Proving Temple's hypothesis for ¹A′, ³A′ and ³A″ in BeHeH⁵⁺ (isosceles triangle with apex angle 90°, R = 1 bohr)

Two electrons move in the continuum around fixed nuclei: Be and H are each a distance R from He, at an angle of 90°, where R = 1. In atomic units Ĥ = h₁ + h₂ + 1/r₁₂, with h = −∇²/2 − 4/r_Be − 2/r_He − 1/r_H. Energies omit the nuclear repulsion, 2/1 + 8/1 + 4/1.4142 ≈ 12.828. The point group is Cs, with Be at (0.45, 0, 0), He at (−0.50, −0.32, 0) and H at (−0.81, 0.63, 0). In each of the sectors ¹A′ (totally symmetric), ³A′ and ³A″ (transforming like z), the levels are E₀ ≤ E₁ ≤ …, with each multiplet counted once. How much repulsion must a bound on E₁ keep for Temple's inequality to bound E₀?

Bounds are rounded outwards (lower ones and ρ down, upper ones up). Gaps and widths come from the printed numbers, and the gaps are rounded up.

For a normalized ψ of K symmetrized correlated Gaussians, λ = ⟨Ĥ⟩ is an upper bound and r = (Ĥ − λ)ψ is the residual. If λ < ρ ≤ E₁, then (Ĥ − E₀)(Ĥ − ρ) ≥ 0, which gives Temple's E₀ ≥ λ − ‖r‖²/(ρ − λ). Even with half its kinetic energy, h is certified to stay above −20. So with T the electrons' kinetic energy and any s > 0, Ĥ + c ≥ (T + s)/2 for c = 40 + s/2. Dividing the product by Ĥ + c discounts the residual's short wavelengths, and gives the weighted bound E₀ ≥ λ − μ(ρ + c)/(ρ − λ) for a certified μ ≥ 2⟨r|(T + s)⁻¹|r⟩. Both norms are rounded up far enough to cover the rounding of λ.

The states of h below −1.82 are counted by the eigenvalues above 1 of its Birman–Schwinger kernel. Expanding that in 1518 Sturmians, with a bound on the rest, shows that eigenvalue number 15 is at most 0.966, so there are only 14: 10×a′ + 4×a″. Gaussian orbitals |i⟩ approximate those, and 6×a′ + 3×a″ more, marked °, allow for correlation. Bounds on their residuals prove h ≥ Σ eᵢ|i⟩⟨i| − 1.82(1 − P), where P projects on all 23. These are the main ones used below, with their radius about the centre of charge, their mean inverse distance from each kind of centre (which shows where they sit) and their e:

orbital | √⟨r²⟩ | ⟨1/r_Be⟩ | ⟨1/r_He⟩ | ⟨1/r_H⟩ | e
1a′ | 0.597 | 3.93 | 1.08 | 0.73 | −10.779
2a′ | 0.843 | 1.26 | 2.27 | 1.09 | −6.398
3a′ | 1.11 | 1.06 | 1.02 | 1.12 | −4.557
1a″ | 1.12 | 1.13 | 0.93 | 0.72 | −4.293
4a′ | 1.5 | 1.10 | 0.68 | 0.55 | −3.693
5a′ | 1.5 | 0.88 | 0.83 | 1.10 | −3.086
6a′ | 1.5 | 0.90 | 0.99 | 0.76 | −2.979
2a″ | 1.7 | 0.74 | 0.75 | 0.68 | −2.676
3a″ | 1.8 | 0.64 | 0.63 | 0.60 | −2.427
9a′ | 2.4 | 0.57 | 0.54 | 0.54 | −2.224
4a″ | 2.4 | 0.58 | 0.52 | 0.44 | −2.151
11a′° | 1.3 | 2.01 | 1.12 | 1.11 | −1.396
5a″° | 1.4 | 1.31 | 1.13 | 0.76 | −1.030
13a′° | 1.5 | 1.27 | 1.36 | 0.81 | −0.889
15a′° | 1.6 | 1.46 | 1.10 | 0.81 | −0.621
7a″° | 1.6 | 1.50 | 0.92 | 0.64 | −0.571

Without repulsion a configuration has its bare energy, the sum of its e. A state with an electron outside P is only known to lie above −10.779 − 1.82 = −12.599, a ceiling on every bound from these orbitals. Bazley's projection restores part of the repulsion: by Cauchy–Schwarz, 1/r₁₂ is at least the operator that is (Q r₁₂ Q)⁻¹ on a set Q of configurations and 0 elsewhere, so that replacement lowers every level. A bound is set either by an eigenvalue of the matrix inside Q or by something left outside. Q starts from the lowest two configurations. Each later step adds the lowest one outside if that holds the bound down, and otherwise the one that gains most at that step. The first few give a certificate: with their bare energies D on a diagonal and a rounded matrix M ≥ Q r₁₂ Q, completing squares in D + M⁻¹ − x leaves as many negative ones as there are eigenvalues below x. That is done with the exact M⁻¹ and shown rounded, without terms under 0.0005, and rounding M and x can leave it a little below the table's row for the same configurations. The conclusions use each table's last row, and not these short certificates. Each table also shows how far below λ the two bounds on E₀ fall with that ρ, rounded up.

¹A′ has 16·17/2 (a′⊗a′) + 7·8/2 (a″⊗a″) = 164 configurations. With K = 256 (47 s), λ = −19.2749616, ‖r‖² = 1.05, s = 10, c = 45 and μ = 4.14×10⁻⁶.

added to Q | its bare energy | ρ set by | ρ | ρ − λ | Temple gap | weighted gap
nothing |  | 1a′ 2a′ | −17.177 | 2.0979616 | 0.501 | 0.0000550
(1a′)² | −10.779 − 10.779 = −21.558 | 1a′ 2a′ | −17.177 | 2.0979616 | 0.501 | 0.0000550
1a′ 2a′ | −10.779 − 6.398 = −17.177 | Q's matrix | −16.167 | 3.1079616 | 0.338 | 0.0000385
1a′ 5a′ | −10.779 − 3.086 = −13.865 | Q's matrix | −16.142 | 3.1329616 | 0.336 | 0.0000382
1a′ 11a′° | −10.779 − 1.396 = −12.175 | Q's matrix | −16.111 | 3.1639616 | 0.332 | 0.0000379
1a′ 6a′ | −10.779 − 2.979 = −13.758 | Q's matrix | −16.097 | 3.1779616 | 0.331 | 0.0000377
1a′ 13a′° | −10.779 − 0.889 = −11.668 | Q's matrix | −16.088 | 3.1869616 | 0.330 | 0.0000376
all 164 |  | Q's matrix | −16.003 | 3.2719616 | 0.321 | 0.0000367

Dropping the repulsion already gives ρ > λ. For the first three, with x = −16.143:

rows of M | rows of M⁻¹, to four decimals | diagonal of D + M⁻¹ − x
0.562  −0.136  −0.049 | 1.8498  0.2594  0.0882 | −3.5652
−0.136  1.039  −0.204 | 0.2594  1.0231  0.1360 | −0.0109
−0.049  −0.204  1.628 | 0.0882  0.1360  0.6339 | 2.9119

The quadratic form is about −3.565(v₁ − 0.073v₂ − 0.025v₃)² + 2.914(v₃ + 0.049v₂)² + 0.0010v₂². Outside Q nothing is below 1a′ 3a′ at −15.336, so E₁ ≥ −16.143, against the table's −16.142.

³A′ has 16·15/2 (a′⊗a′) + 7·6/2 (a″⊗a″) = 141 configurations. With K = 256 (47 s), λ = −16.200660, ‖r‖² = 1.08, s = 10, c = 45 and μ = 1.28×10⁻⁵.

added to Q | its bare energy | ρ set by | ρ | ρ − λ | Temple gap | weighted gap
nothing |  | 1a′ 3a′ | −15.336 | 0.864660 | 1.25 | 0.000440
1a′ 2a′ | −10.779 − 6.398 = −17.177 | 1a′ 3a′ | −15.336 | 0.864660 | 1.25 | 0.000440
1a′ 3a′ | −10.779 − 4.557 = −15.336 | Q's matrix | −14.519 | 1.681660 | 0.643 | 0.000233
1a′ 9a′ | −10.779 − 2.224 = −13.003 | Q's matrix | −14.501 | 1.699660 | 0.636 | 0.000230
1a′ 15a′° | −10.779 − 0.621 = −11.400 | Q's matrix | −14.484 | 1.716660 | 0.630 | 0.000228
3a′ 4a′ | −4.557 − 3.693 = −8.250 | Q's matrix | −14.478 | 1.722660 | 0.627 | 0.000227
1a′ 5a′ | −10.779 − 3.086 = −13.865 | 1a′ 4a′ | −14.472 | 1.728660 | 0.625 | 0.000227
all 141 |  | Q's matrix | −14.435 | 1.765660 | 0.612 | 0.000222

Dropping the repulsion already gives ρ > λ. For the first three, with x = −14.503:

rows of M | rows of M⁻¹, to four decimals | diagonal of D + M⁻¹ − x
1.147  −0.037  −0.007 | 0.8728  0.0277  0.0060 | −1.8012
−0.037  1.226  −0.275 | 0.0277  0.8392  0.1010 | 0.0062
−0.007  −0.275  2.286 | 0.0060  0.1010  0.4496 | 1.9496

The quadratic form is about 1.950(v₃ + 0.003v₁ + 0.052v₂)² − 1.801(v₁ − 0.015v₂)² + 0.0013v₂². Outside Q nothing is below 1a′ 4a′ at −14.472, so E₁ ≥ −14.503, against the table's −14.501.

³A″ has 16·7 (a′⊗a″) = 112 configurations. With K = 256 (69 s), λ = −14.108536, ‖r‖² = 0.966, s = 10, c = 45 and μ = 3.79×10⁻⁵.

added to Q | its bare energy | ρ set by | ρ | ρ − λ | Temple gap | weighted gap
nothing |  | 1a′ 2a″ | −13.455 | 0.653536 | 1.48 | 0.001830
1a′ 1a″ | −10.779 − 4.293 = −15.072 | 1a′ 2a″ | −13.455 | 0.653536 | 1.48 | 0.001830
1a′ 2a″ | −10.779 − 2.676 = −13.455 | 1a′ 3a″ | −13.206 | 0.902536 | 1.08 | 0.001336
1a′ 3a″ | −10.779 − 2.427 = −13.206 | 1a′ 4a″ | −12.930 | 1.178536 | 0.820 | 0.001032
1a′ 4a″ | −10.779 − 2.151 = −12.930 | Q's matrix | −12.852 | 1.256536 | 0.769 | 0.000970
1a′ 5a″° | −10.779 − 1.030 = −11.809 | Q's matrix | −12.815 | 1.293536 | 0.747 | 0.000944
1a′ 7a″° | −10.779 − 0.571 = −11.350 | Q's matrix | −12.812 | 1.296536 | 0.746 | 0.000941
all 112 |  | Q's matrix | −12.803 | 1.305536 | 0.740 | 0.000935

Dropping the repulsion already gives ρ > λ. For the first three, with x = −12.853:

rows of M | rows of M⁻¹, to four decimals | diagonal of D + M⁻¹ − x
1.176  −0.173  0.020 | 0.8634  0.0878  −0.0082 | −1.3556
−0.173  1.699  −0.026 | 0.0878  0.5976  0.0076 | −0.0044
0.020  −0.026  1.819 | −0.0082  0.0076  0.5500 | 0.1970

The quadratic form is about −1.356(v₁ − 0.065v₂ + 0.006v₃)² + 0.197(v₃ + 0.036v₂)² + 0.0011v₂². Outside Q nothing is below 1a′ 4a″ at −12.930, so E₁ ≥ −12.93.

Below, E₀ is enclosed by λ and the smallest gap. Separate Ritz calculations bound E₁ from above. The width of E₀'s enclosure is given relative to the ionization energy (the ion's ground energy, from a separate trial function, less this level's upper bound: −10.775 + 19.274 = 8.499 for ¹A′, −10.775 + 16.200 = 5.425 for ³A′, −10.775 + 14.108 = 3.333 for ³A″).

sector | leading configurations of E₀ → E₁ (uncertified) | E₀ | width | E₁ | E₁ − E₀
¹A′ | (1a′)² (97%) → 1a′ 2a′ (96%) | [−19.2749983, −19.2749616] | 0.00043% | [−16.003, −15.919] | [3.271, 3.356]
³A′ | 1a′ 2a′ (over 99%) → 1a′ 3a′ (97%) | [−16.200882, −16.200660] | 0.0041% | [−14.435, −14.412] | [1.765, 1.789]
³A″ | 1a′ 1a″ (98%) → 1a′ 2a″ (98%) | [−14.109471, −14.108536] | 0.028% | [−12.803, −12.748] | [1.305, 1.362]

The second Ritz value of ψ's Gaussians, −15.915 in ¹A′ and −14.303 in ³A′, is above E₁ and would be a false ρ. The lowest triplet is ³A′, as the same methods give ³A″ ≥ −14.109471.